A lower bound on the ⁴S° energy of Ni²¹⁺ from three moments of the distance between electrons

In Ni²¹⁺, N = 7 electrons move around a fixed nucleus of charge Z = 28. In atomic units their nonrelativistic Hamiltonian is H = Σ h_i + Σ 1/r_ij, with h = −½∇² − Z/r and the second sum over the 21 pairs. We bound E, the lowest energy with total spin S = 3/2, orbital angular momentum L = 0 and odd parity, in the continuum and not just in a basis set. H conserves those and the z components of S and L, so we fix them all. States and levels of H always mean those of this sector. Working is shown rounded, but the final bounds have been verified in interval arithmetic from the exact integrals. Bounds on E are rounded outwards, and the windows between them come from the printed numbers. Some other working uses unrounded values, so its last digits may not match, and a number printed as zero may only be small.

Shells and pairs
The levels of h are −Z²/2n², which is −392 for the K shell (1s) and −98 for the L shell (2s and 2p). Call everything orthogonal to them external, or X. There h ≥ −Z²/18 = −43.6. The lowest occupation of the shells is K²L⁵, with a one-electron energy of −(13/8)Z² = −1274. Its only ⁴S° term comes from the configuration 1s² 2s² 2p³.

The mean of any function of r₁₂ in a pair state is a combination of the direct and exchange radial integrals F^k and G^k of its k-th Legendre component. For Z = 1 these are:
integral | r₁₂ | 1/r₁₂ | 1/r₁₂²
F⁰(1s,1s) | 35/16 | 5/8 | 2/3
F⁰(1s,2s) | 1007/162 | 17/81 | 0.09007
G⁰(1s,2s) | −896/19683 | 16/729 | 512/10935
F⁰(1s,2p) | 2549/486 | 59/243 | 0.08833
G¹(1s,2p) | −896/2187 | 112/2187 | 256/3645
F⁰(2s,2s) | 2167/256 | 77/512 | 4/105
F⁰(2s,2p) | 2001/256 | 83/512 | 17/420
G¹(2s,2p) | −837/256 | 45/512 | 3/56
F⁰(2p,2p) | 1815/256 | 93/512 | 11/210
F²(2p,2p) | −165/256 | 45/512 | 2/21

They scale as 1/Z, Z and Z². Here are the pair states at Z = 28, with the mean number of pairs that the ⁴S° term has in each.
pair | number | integrals | ⟨r₁₂⟩ | ⟨1/r₁₂⟩ | ⟨1/r₁₂²⟩
1s² ¹S | 1 | F⁰ | 0.07812 | 17.50 | 522.7
1s2s ¹S | 1 | F⁰ + G⁰ | 0.2204 | 6.491 | 107.3
1s2s ³S | 3 | F⁰ − G⁰ | 0.2236 | 5.262 | 33.90
1s2p ¹P° | 3/2 | F⁰ + (1/3)G¹ | 0.1824 | 7.276 | 87.60
1s2p ³P° | 9/2 | F⁰ − (1/3)G¹ | 0.1922 | 6.320 | 50.90
2s² ¹S | 1 | F⁰ | 0.3023 | 4.211 | 29.87
2s2p ¹P° | 3/2 | F⁰ + (1/3)G¹ | 0.2402 | 5.359 | 45.73
2s2p ³P° | 9/2 | F⁰ − (1/3)G¹ | 0.3181 | 3.719 | 17.73
2p² ¹S | 0 | F⁰ + (2/5)F² | 0.2440 | 6.070 | 70.93
2p² ³P | 3 | F⁰ − (1/5)F² | 0.2578 | 4.594 | 26.13
2p² ¹D | 0 | F⁰ + (1/25)F² | 0.2523 | 5.184 | 44.05
The pairs 2s² ¹S and 2p² ¹S have the same symmetry. The element between them, −G¹(2s,2p)/√3, is 0.06742 for r₁₂ and −1.421 for 1/r₁₂.

The upper bound
Summed over the pairs, the repulsion is 17.50 + 6.491 + 3·5.262 + (3/2)·7.276 + (9/2)·6.320 + 4.211 + (3/2)·5.359 + (9/2)·3.719 + 3·4.594 = 121.9, so the hydrogenic state has the energy −1152.1. With Z − q in place of Z in its orbitals, it has −(13/8)(Z² − q²) + 4.354(Z − q). That is least at q = 1.34, and gives E ≤ −1155.0. Hydrogenic orbitals with the separate charges 27.6 for 1s, 26.2 for 2s and 25.1 for 2p, made orthogonal in order of n, give E ≤ −1156.7.

A first lower bound
Bazley's inequality says that 1/r₁₂ ≥ Π(Π r₁₂ Π)⁻¹Π for any projector Π on pair states. For each pair we may choose Π according to where the other electrons are, since that commutes with everything that acts on the pair. Take Π to project on the KK, KL or LL pair states, whichever makes the number of K electrons 2. The resulting Hamiltonian conserves the occupation of the shells. With two K electrons, each pair within the K and L shells keeps a repulsion of 1/⟨r₁₂⟩. The exception is 2s² ¹S with 2p² ¹S, whose 2 × 2 matrix has to be inverted. That gives them 3.525 and 4.367, with −0.9739 between them. All other pairs keep nothing.

In K²L⁵ the repulsion kept is 12.80 + 4.538 + 3·4.472 + (3/2)·5.481 + (9/2)·5.203 + 3.525 + (3/2)·4.163 + (9/2)·3.144 + 3·3.879 = 97.9, which gives an energy of −1176.1. In K²L⁴X, the K and L electrons must have spin 1 or 2. Of such terms, 1s² 2s² 2p² with 1s² 2p⁴ ³P keeps the least repulsion, 12.80 + 4.538 + 3·4.472 + 5.481 + 3·5.203 + 3.525 + 4.163 + 3·3.144 + 3.879 = 72.8 in 1s² 2s² 2p², likewise 78.6 in 1s² 2p⁴, and −0.6 between them. The lower eigenvalue of that matrix is 72.8. In the same way, each other occupation that occurs in the sector has a floor under its energy.
occupation | one-electron energy ≥ | lowest term | repulsion kept | floor
K²L⁴X | −1219.6 | 1s² 2s² 2p² with 1s² 2p⁴ ³P | 72.8 | −1146.8
K²L³X² | −1165.1 | 1s² 2s² 2p with 1s² 2p³ ²P° | 51.5 | −1113.6
KL⁵X | −925.6 | – | 0 | −925.6
KL⁴X² | −871.1 | – | 0 | −871.1
L⁶X | −631.6 | – | 0 | −631.6
L⁵X² | −577.1 | – | 0 | −577.1
Of the remaining occupations that symmetry doesn't rule out, K²L²X³ has the lowest floor, −1076.6.
Every floor is higher, so E ≥ −1176.1.

Spending the spare energy
The other occupations have energy to spare, and we can trade it for more repulsion in the lowest one. Write V = 1/r₁₂, W = Π(Π r₁₂ Π)⁻¹Π and Q = 1 − Π. Bazley's inequality loses Δ = ΠVΠ − W. For any operator Y, expanding (1 − r₁₂Y)†V(1 − r₁₂Y) ≥ 0 gives V ≥ Y + Y† − Y†r₁₂Y. With Y = (1 − τ)W + τVΠ, that is V ≥ ΠVΠ − (1 − τ)²Δ + τ(QVΠ + ΠVQ). The last term takes the pair out of Π, and we remove it by completing a square with any κ > 0:
V ≥ ΠVΠ − (1 − τ)²Δ − τ²σ²/κ − κQ, where σ² = ΠV²Π − (ΠVΠ)².
The best τ is Δκ/(Δκ + σ²), which recovers τΔ. In return, a pair that is outside Π now attracts with strength κ. We use this only where the other electrons' shells are those of K²L⁵ less a pair in Π, with its own κ and τ for KK, KL and LL pairs, and keep Bazley's inequality elsewhere.

For example, 1s2p ³P° has Δ = 6.320 − 1/0.1922 = 1.12 and σ² = 50.90 − 6.320² = 10.9. For small κ a class of pairs recovers about κΔ²/σ². Summed over the pairs:
pairs | Δ | σ² | Δ²/σ²
KK | 4.70 | 216 | 0.10
KL | 12.0 | 185 | 0.78
LL | 7.21 | 68.3 | 0.76

Each other occupation pays for every pair whose removal leaves the same shells as removing a pair from K²L⁵. Its spare energy, the height of its floor above −1176.1, has to cover both that payment and the gain in the bound.
occupation | spare energy | payment
K²L⁴X | 29.3 | 2κ_KL + 4κ_LL
K²L³X² | 62.4 | κ_LL
KL⁵X | 250.5 | κ_KK + 5κ_KL
KL⁴X² | 304.9 | κ_KL
L⁶X | 544.5 | 6κ_KK
L⁵X² | 598.9 | κ_KK

The occupation with the least to spare for each payment is K²L⁴X. A unit of its spare energy buys at first 0.78/2 = 0.39 from KL pairs or 0.76/4 = 0.19 from LL pairs. It pays nothing for KK pairs, so only the other occupations limit κ_KK. We optimize the prices in several forms, to two digits, and note which occupation has the least left over.
form | κ_KK | κ_KL | κ_LL | least left over | gain
all equal | 4 | 4 | 4 | K²L⁴X | 5.0
only KK pairs | 90 | 0 | 0 | L⁶X | 3.1
only KK and KL pairs | 89 | 10 | 0 | K²L⁴X | 7.8
only KK and LL pairs | 89 | 0 | 5.8 | K²L⁴X | 5.8
all free | 89 | 8.8 | 0.9 | K²L⁴X | 8.1

The proof
KK pairs: σ²/κ is 216/89 = 2.43, so take τ = 0.66 ≈ 4.70/(4.70 + 2.43). The loss is 0.34²·4.70 + 0.66²·2.43 = 1.60.
KL pairs: σ²/κ is 185/8.8 = 21.0, so take τ = 0.36 ≈ 12.0/(12.0 + 21.0). The loss is 0.64²·12.0 + 0.36²·21.0 = 7.66.
LL pairs: σ²/κ is 68.3/0.9 = 75.9, so take τ = 0.09 ≈ 7.21/(7.21 + 75.9). The loss is 0.91²·7.21 + 0.09²·75.9 = 6.59.
So K²L⁵ keeps a repulsion of 121.9 − 15.9 = 106.0, for an energy of −1168.0. After paying, the lowest other floors are −1146.8 − 2·8.8 − 4·0.9 = −1168.0 for K²L⁴X, −631.6 − 6·89 = −1165.6 for L⁶X and −1113.6 − 0.9 = −1114.5 for K²L³X².

Result
−1168.0 ≤ E ≤ −1156.7. The window of 11.3 is 9.3% of the hydrogenic state's repulsion, where Bazley's inequality alone left 19.4.